Building the Kantorovich potential of three dipoles on 6 sites of a square lattice

A finite lattice model has three dipoles, at most one per site. The sites are A (3,0), B (0,1), C (1,1), D (2,1), E (3,1), F (4,1):

        A
  B C D E F

The dipolar pair energy 216/r³ is rounded to w = 216, 76, 27, 19, 8, 7, 3 at squared distances r² = 1, 2, 4, 5, 9, 10, 16. The mean occupations are ρ = A 0.6, B 0.2, C 0.2, D 0.6, E 0.8, F 0.6. A plan is a mixture of configurations (lists of occupied sites) with these means, and V is the least mean repulsion of any plan. No quantum state with these occupations has less.

The pair energies are
  B   C   D   E   F
A 7  19  76 216  76
B   216  27   8   3
C       216  27   8
D           216  27
E               216

Given any potential u on the sites, call a configuration's repulsion minus its sum of u its net energy. If c is the lowest of the 20 net energies, averaging gives V ≥ c + Σ u_i ρ_i. Start from the potential of ρ less the one unit of charge nearest the site (its own first), rounded: u = A 183, B 12, C 38, D 197, E 353, F 150. The lowest is ADF, with c = 179 − 183 − 197 − 150 = −351, so V ≥ −351 + 610.4 = 259.4.

If every lowest configuration has at most k dipoles in a set S, but ρ(S) > k, raising u on S by δ gains δ(ρ(S) − k), until a fuller configuration ties. Each step scans many sets for an S with a large gain. It lists the configurations that are lowest, then one that ties with them soonest and its present net energy. A site written twice counts double, and is raised by 2δ.
1. S = E has ρ = 0.8 but gets none from ADF. ABE has 1 there, at 231 − 183 − 12 − 353 = −317, so δ = 34. Now u = (183, 12, 38, 197, 387, 150), c = −351, V ≥ 286.6.
2. S = EF has ρ = 1.4 but gets 1 from ABE, ADF. CEF has 2 there, at 251 − 38 − 387 − 150 = −324, so δ = 27. Now u = (183, 12, 38, 197, 414, 177), c = −378, V ≥ 297.4.
3. S = DE has ρ = 1.4 but gets 1 from ABE, ADF, CEF. BDE has 2 there, at 251 − 12 − 197 − 414 = −372, so δ = 6. Now u = (183, 12, 38, 203, 420, 177), c = −384, V ≥ 299.8.
4. S = ACDE has ρ = 2.2 but gets 2 from ABE, ADF, BDE, CEF. ACE has 3 there, at 262 − 183 − 38 − 420 = −379, so δ = 5. Now u = (188, 12, 43, 208, 425, 177), c = −394, V ≥ 300.8.
5. S = ADEEF has ρ = 3.4 but gets 3 from ABE, ACE, ADF, BDE, CEF. DEF has 4 there, at 459 − 208 − 425 − 177 = −351, so δ = 43. Now u = (231, 12, 43, 251, 511, 220), c = −523, V ≥ 318.

The lowest configurations can now be mixed into ρ, and such a plan attains the bound:
probability | configuration | repulsion | sum of u
0.4 | DEF | 216 + 27 + 216 = 459 | 982
0.2 | ABE | 7 + 216 + 8 = 231 | 754
0.2 | ACE | 19 + 216 + 27 = 262 | 785
0.2 | ADF | 76 + 76 + 27 = 179 | 702
Hence V = 0.4·459 + 0.2·231 + 0.2·262 + 0.2·179 = 318, which is 105.32 below the mean field, Σ_{i<j} w_ij ρ_i ρ_j = 423.32. Relative to that 105.32, the gap was 56% initially, 30% after step 1, 17% after step 3 and 16% after step 4.